The ground-state spin of spins 1/2 and 3/2 on a gyroelongated pentagonal pyramid

Sites 1…10 have spin s = 3/2; site 11 has spin s = 1/2. H = Σ J Sᵢ·Sⱼ over 25 bonds:
J = 4 on 1–6, 1–7, 2–7, 2–8, 3–8, 3–9, 4–9, 4–10, 5–6, 5–10
J = 2 on 1–11, 2–11, 3–11, 4–11, 5–11
J = 1 on 1–2, 1–5, 2–3, 3–4, 4–5, 6–7, 6–10, 7–8, 8–9, 9–10
Without diagonalizing, which total spin from 1/2 to 31/2 has the least energy E(S)? M is the total Sᶻ.

Bounds, including those in the coupled state's steps, are rounded outwards (lower ones down, upper ones up). Differences and the percentage come from the printed bounds.

Lieb–Mattis fails on the loop 1–2–7–1, with its 3 antiferromagnetic bonds. A best collinear state turns 6…11 down and frustrates 10 bonds, for an energy −120 + 2×22.5 = −75 and |M| = 1/2.

S(A) sums the spins on the sites A, and a ⊗ b → c gives the sizes of two spins and of their sum. In a coupled state Sᵢ acts as gᵢS(A) (projection theorem), with g = 1 at first. Joining A to B adds the energy K times the product S(A)·S(B), where K = Σ J gᵢgⱼ over the bonds between them:
  Align S(2,3) to 3: g = 1/2, inner bonds 1×2.25 = 2.25.
  Align S(6,7) to 3: g = 1/2, inner bonds 1×2.25 = 2.25.
  Align S(10,11) to 2: g = 1/4 for s = 1/2 and 3/4 for s = 3/2.
  S₁ with S(6,7), 3/2 ⊗ 3 → 3/2: product (3.75 − 3.75 − 12)/2 = −6, K = 2×4×(1/2) = 4, energy −24; g scales by (3.75 − 6)/3.75 = −3/5 and 8/5.
  S(1,6,7) with S(10,11), 3/2 ⊗ 2 → 7/2: product (15.75 − 3.75 − 6)/2 = 3, K = 2×(−3/5)×(1/4) + 1×(3/4)×(4/5) = 0.3, energy 0.9; g scales by (3.75 + 3)/15.75 = 3/7 and 4/7.
  S(1,6,7,10,11) with S₅, 7/2 ⊗ 3/2 → 2: product (6 − 15.75 − 3.75)/2 = −6.75, K = 1×(−9/35) + 4×(12/35) + 4×(3/7) + 2×(1/7) = 109/35, energy −2943/140; g scales by (15.75 − 6.75)/6 = 3/2 and −1/2.
  S(1,5,6,7,10,11) with S₉, 2 ⊗ 3/2 → 7/2: product (15.75 − 6 − 3.75)/2 = 3, K = 1×(9/14) = 9/14, energy 27/14; g scales by (6 + 3)/15.75 = 4/7 and 3/7.
  S(2,3) with S₈, 3 ⊗ 3/2 → 3/2: product (3.75 − 12 − 3.75)/2 = −6, K = 2×4×(1/2) = 4, energy −24; g scales by (12 − 6)/3.75 = 8/5 and −3/5.
  S(2,3,8) with S₄, 3/2 ⊗ 3/2 → 3: product (12 − 3.75 − 3.75)/2 = 2.25, K = 1×(4/5) = 0.8, energy 1.8; g scales by 1/2 and 1/2.
  S(1,5,6,7,9,10,11) with S(2,3,4,8), 7/2 ⊗ 3 → 1/2: product (0.75 − 15.75 − 12)/2 = −13.5, K = 1283/490, energy < −35.3479.
So min E ≤ 2×2.25 − 2×24 + 0.9 − 2943/140 + 27/14 + 1.8 − 35.3479 < −95.24, with S = 1/2. A matrix-product state certifies E(1/2) ≤ −102.35. Any sector with a lower bound above that is out.

Split H − 13.1M into solvable pieces and their symmetry images, whose minima add up to a lower bound. M′ is a piece's own M:
  S₁·S₆ − 2M′ is least at 3/2 ⊗ 3/2 → 1: −2.75 − 2×1 = −4.75; likewise S₁·S₇, S₂·S₇, S₂·S₈, S₃·S₈, S₃·S₉, S₄·S₉, S₄·S₁₀, S₅·S₆ and S₅·S₁₀
  0.5 S₁·S(6,11) − 0.8M′ is least at 3/2 ⊗ 2 → 3/2: 0.5×(−3) − 0.8×(3/2) = −2.7 [10 images]
  0.5 S(1,2,7)² − 1.5M′ is least at spin 1/2: 0.5×0.75 − 1.5×(1/2) = −0.375; likewise S(1,5,6)², S(2,3,8)², S(3,4,9)² and S(4,5,10)²
  0.5 S(1,6,7)² − 2.5M′ is least at spin 3/2: 0.5×3.75 − 2.5×(3/2) = −1.875; likewise S(2,7,8)², S(3,8,9)², S(4,9,10)² and S(5,6,10)²
  0.5 S(1,2)·S(7,11) − M′ is least at 3 ⊗ 2 → 1: 0.5×(−8) − 1×1 = −5; likewise S(1,5)·S(6,11), S(2,3)·S(8,11), S(3,4)·S(9,11) and S(4,5)·S(10,11)
Bonds in several pieces get their full J: 3×1 + 2×0.5 = 4 on 1–6; 4×0.5 = 2 on 1–11 (and bonds equivalent by symmetry). The pieces' fields total 2.5 + 2×2 + 2×1.5 + 2×1 + 2×0.8 = 13.1 on 1…5; 2×2.5 + 2×2 + 1.5 + 1 + 2×0.8 = 13.1 on 6…10; 5×1 + 10×0.8 = 13 on 11. The field missing on single spins costs at most 0.1×(1/2) = 0.05. Subtract the squares' s(s+1) terms, 56.25. The sum is −10×4.75 − 10×2.7 − 5×0.375 − 5×1.875 − 5×5 − 0.05 − 56.25 = −167.05, so at M = S, E(S) ≥ −167.05 + 13.1S. That reaches −102.35 at S ≈ 4.94, and excludes S ≥ 11/2.

A moment bound minimizes ⟨H⟩ requiring only ⟨O†O⟩ ≥ 0 for spin polynomials O of a given degree (at degree 3, scalars and vectors on connected sites), and that S² acts as S(S+1) in the moments used. Optimality adds two facts about a sector's lowest state: ⟨[H, Sᵢ·Sⱼ×Sₖ]⟩ = 0, and ⟨[O, [H, O]]⟩ ≥ 0 for O = Σ c Sᵢ·Sⱼ. Certified bounds on E(S) (costs are for S = 1/2), with a dash where one wasn't run:
S | multiplets | degree 1 (9 moments, <0.1 s) ≥ | degree 2 (180, 0.1 s) ≥ | + optimality (180, 0.3 s) ≥ | + degree 3 (1650, 5 s) ≥ | trial ≤
1/2 | 16,194 | −129.28 | −103.40 | −103.18 | −102.51 | −102.35
3/2 | 29,150 | −126.83 | −100.90 | −100.61 | −99.74 | −99.42
5/2 | 36,650 | −122.77 | −96.50 | – | – | –
7/2 | 38,082 | −117.07 | −90.20 | – | – | –
9/2 | 34,410 | −109.75 | −82.05 | – | – | –
The spins not listed are already excluded.

Degree 1 removes none; degree 2 removes S = 3/2 to 9/2. E(1/2) is enclosed to 0.16 (0.16% of 102.35). So the ground state has S = 1/2, as the collinear state suggests. The lowest level of another spin lies between −99.74 + 102.35 = 2.61 and −99.42 + 102.51 = 3.09 higher.

Uncertified, symmetrized ⟨Sᵢ·Sⱼ⟩ at S = 1/2 in the last relaxation (trial state in brackets), for one bond of each symmetry class: 1.68 (1.70) on 1–2, −2.80 (−2.80) on 1–6, −0.71 (−0.72) on 1–11, 1.68 (1.70) on 6–7.